Quantum bond vibrations in a C₁₃H₉⁺ skeleton with two four-membered rings and one five-membered ring

In a Su–Schrieffer–Heeger model without Coulomb terms, 12 π electrons in all, each of spin ½, move on 13 carbon atoms, bonded along 1–2–3–4–5–6–7–8–9–10–11–8, 5–13–12–7, 9–12. The one-electron matrix h has −t on each of the 15 bonds, and each t is the coordinate of its own untruncated oscillator, with the potential (t − 1)²/κ and the quantum ω. In units of an unstrained bond's hopping, κ = 1 and ω = 0.1. Enclose the ground energy E, counted from the free oscillators' zero-point energy.

Bounds are rounded outwards (lower ones down, upper ones up), and both terms of a bond's energy are rounded so as to lower it. The tables' gaps come from the printed numbers.

At t = 1, det(x + h) = x(x − 1)(x³ + 3x² − 3)(x⁸ − 2x⁷ − 8x⁶ + 13x⁵ + 20x⁴ − 21x³ − 17x² + 4x + 2). The occupied Hückel levels are −2.609, −1.949, −1.537, −1.000, −0.879, −0.411, which before rounding give −16.769. A Lewis structure that doubles 2–3, 4–5, 6–7, 8–11, 9–10, 12–13, at t = 2, gives E ≤ −6·3 = −18.

At any geometry the electrons' energy is at least −tr|X| − μ, with X = h − μ, and tr|X| ≤ tr(A + XA⁻¹X)/2 for every matrix A > 0. That is quadratic in the t's, so H lies above a set of softened harmonic oscillators. For μ = 0 and a diagonal A, each atom adds −A/2. A bond gains −ct², with c the mean of 1/A on its two atoms, and its ground energy is −c/(1 − κc) + (ω/2)(√(1 − κc) − 1).
A = 2.5, as in McClelland's bound, gives E ≥ −13·1.25 − 15(0.6667 + 0.0113) = −26.42. Better, take A = 1.9 on the one atom with one bond, 2.4 on the seven atoms with two bonds and 2.8 on the five atoms with three bonds:
one bond of type 1–2: c = 215/456, 1 − κc = 241/456, energy −0.8922 − 0.0137
three bonds of type 2–2: c = 5/12, 1 − κc = 7/12, energy −0.7143 − 0.0119
seven bonds of type 2–3: c = 65/168, 1 − κc = 103/168, energy −0.6311 − 0.0109
four bonds of type 3–3: c = 5/14, 1 − κc = 9/14, energy −0.5556 − 0.01
So E ≥ −(1·1.9 + 7·2.4 + 5·2.8)/2 − 1·0.9059 − 3·0.7262 − 7·0.642 − 4·0.5656 = −26.1909.

From above, relaxing the bonds to t = 1 + κp, with p the bond order, moves the levels to −3.92, −3.03, −2.49, −1.66, −1.56, −0.94, at an elastic cost of 5.298. From the unrounded levels, that determinant gives E ≤ −21.909, and mixing in states with one phonon and one electron–hole pair gives E ≤ −21.979 (20 ms). The unrounded levels' HOMO–LUMO gap goes from 0.411 to 1.111. The tables give upper minus lower bound relative to the upper bound's gain over Hückel, here 5.210. The choice A = |X|, with μ at the Fermi level, makes the inequality exact at one geometry. At the relaxed one its diagonal is 1.80, 2.28, 2.12, 2.13, 2.43, 1.98, 2.34, 2.08, 2.08, 2.01, 2.01, 2.34, 1.98. The first two rows are worked above, and the last bound is a separate certificate with a full matrix A.
A | E ≥ | gap
a number | −26.42 | 85%
by number of bonds | −26.1909 | 81%
|X| with every t ≈ 1.55 | no bound: the oscillators are unstable | undefined
|X| at the relaxed geometry | no bound: the oscillators are unstable | undefined
optimized (0.2 s) | −22.291 | 6.0%

The optimized A leaves frequencies of 0.08, 0.37, 0.37, 0.43, 0.49, 0.52, 0.52, 0.58, 0.59, 0.63, 0.70, 0.72, 0.75, 0.78, 0.81 times ω. Against the determinant it loses 0.382, 13% of that in the potential's minimum and 87% in zero-point energy, while the phonon admixture gains 0.070. Uncertified:
bonds | Hückel p | relaxed t | mean t in the lower bound
1–2 | 0.87 | 1.93 | 1.90
2–3 | 0.48 | 1.36 | 1.39
3–4 | 0.79 | 1.87 | 1.81
4–5 | 0.46 | 1.37 | 1.42
5–6, 5–13 | 0.58 | 1.60 | 1.56
6–7, 12–13 | 0.60 | 1.61 | 1.62
7–8, 9–12 | 0.58 | 1.65 | 1.59
7–12 | 0.37 | 1.23 | 1.26
8–9 | 0.36 | 1.36 | 1.31
8–11, 9–10 | 0.43 | 1.31 | 1.40
10–11 | 0.71 | 1.84 | 1.73

one change | range of relaxed t | E ≥, relaxed A | E ≥, optimized A | E ≤ | gap
ω = 0.03 | as above | unstable | −22.054 | −21.931 | 2.4%
ω = 0.3 | as above | unstable | −22.919 | −22.098 | 15%
ω = 0.5 | as above | unstable | −23.488 | −22.198 | 24%
ω = 1 | as above | unstable | −24.754 | −22.395 | 42%
κ = 0.1 | 1.04 to 1.09 | −17.321 | −17.321 | −17.280 | 8.0%
κ = 0.2 | 1.07 to 1.18 | −17.872 | −17.870 | −17.793 | 7.5%
κ = 0.3 | 1.10 to 1.27 | −18.422 | −18.418 | −18.309 | 7.1%
κ = 1.2 | 1.23 to 2.13 | unstable | −23.427 | −23.051 | 6.0%
κ = 1.5 | 1.20 to 2.42 | unstable | −25.154 | −24.680 | 6.0%